Seven quantum particles joined as a chain of seven: bounds from springs

Seven distinguishable particles of mass 1, except that numbers 3 and 5 have mass 4, move in the three-dimensional continuum at zero total momentum. They are bonded along 12, 23, 34, 45, 56, 67, and H = Σpᵢ²/2mᵢ + Σ_bonds v(r), with ħ = 1. Bound the ground-state energy E for v = −1/r and v = r^(3/2).

Bounds are rounded outwards (lower ones down, upper ones up), and the constants in their formulas in the safe direction. Percentages come from the printed numbers.

If the kinetic energy is at least Σap², with each p conjugate to its bond, then E is at least the sum of the lowest levels e(a) of ap² + v. The naive split divides each particle's 1/2m equally among its bonds. Any springs kr²/2 on the bonds give a split that wastes nothing: if their ground state has ⟨r²⟩ = (3/2)D on a bond, then a = kD²/2 and p = Σₗ⟨rₗ·r⟩pₗ/⟨r²⟩ (optimized Hall–Post). In the tables D, a and e are rounded down in turn, and sums count each bond of a row. For k = 1 the normal modes' z = ω² solve (4z³ − 14z² + 9z − 1)(4z³ − 22z² + 35z − 13) = 0, and are 0.141, 0.532, 0.658, 2.23, 2.70, 2.74, so Σω = ΣD ≈ 6.71.
bonds | naive a | D | a
12, 67 | 1/2 + 1/4 = 3/4 | 1.348996 | 0.909895
23, 56 | 1/4 + 1/16 = 5/16 | 1.024333 | 0.524629
34, 45 | 1/16 + 1/4 = 5/16 | 0.980333 | 0.480526

For v = −1/r, scaling gives e(a) = −0.25/a. The best springs obey k ∝ 1/D^(3/2), solved by iteration (0.05 s) and rounded.
bond | naive e | e at k = 1 | tuned k | D | a | e
12 (×2) | −0.3334 | −0.2748 | 0.2 | 2.8940 | 0.8375 | −0.2986
23 (×2) | −0.8000 | −0.4766 | 0.64 | 1.3252 | 0.5619 | −0.4450
34 (×2) | −0.8000 | −0.5203 | 1 | 0.9848 | 0.4849 | −0.5156
Summing over bonds gives E ≥ −3.8668 (naive), −2.5434 (k = 1) and −2.5184 (tuned k). Parabolas α + 0.0957 kr²/2 that touch v lie above it, so envelope theory gives Σα + (3/2)Σω ≤ −3.3572 + 7.2353 × √0.0957, and E ≤ −1.1189. A Gaussian with variances sD has ⟨H⟩ ≤ 1.8089/s − 3.9322/√s, so E ≤ −2.1369 at s = 0.846. Write it as exp(−ρ²/4s). Any function of this hyperradius ρ sees at most −0.40198∇² − 15.976/ρ in 18 dimensions, the operator that reproduces those terms, so E ≤ −2.1970. On a tree, a product of two-body ground states has no cross terms, so E ≤ 2 e(1) + 4 e(5/8) ≤ −2.1000.
Thus −2.5184 ≤ E ≤ −2.1970. Relative to the best upper bound, the three splits fall short by 76%, 16% and 15%, and the envelope misses by 49%. Tuning the springs closes 7% of the gap left at k = 1.

For v = r^(3/2), scaling gives e(a) ≥ 2.70809 a^(3/7). The best springs obey k ∝ 1/D^(1/4), solved by iteration (0.05 s) and rounded.
bond | naive e | e at k = 1 | tuned k | D | a | e
12 (×2) | 2.393 | 2.60068 | 0.91 | 1.410655 | 0.905426 | 2.59520
23 (×2) | 1.645 | 2.05399 | 0.99 | 1.032603 | 0.527803 | 2.05931
34 (×2) | 1.645 | 1.97813 | 1 | 0.980486 | 0.480676 | 1.97840
Summing over bonds gives E ≥ 11.366 (naive), 13.26560 (k = 1) and 13.26582 (tuned k). Parabolas α + 1.42 kr²/2 that touch v lie above it, so envelope theory gives Σα + (3/2)Σω ≤ 1.979 + 9.860 × √1.42, and E ≤ 13.729. A Gaussian with variances sD has ⟨H⟩ ≤ 2.46485/s + 14.2082 s^(3/4), so E ≤ 13.2767 at s = 0.433. Functions of its hyperradius see at most −0.547745∇² + 1.64273 ρ^(3/2) in 18 dimensions, so E ≤ 13.2742. On a tree, a product of two-body ground states has no cross terms, so E ≤ 2 e(1) + 4 e(5/8) ≤ 14.2724, as e(1) ≤ 2.7081.
Thus 13.26582 ≤ E ≤ 13.2742. Relative to the best upper bound, the three splits fall short by 14%, 0.065% and 0.063%, and the envelope misses by 3.4%. Tuning the springs closes 3% of the gap left at k = 1.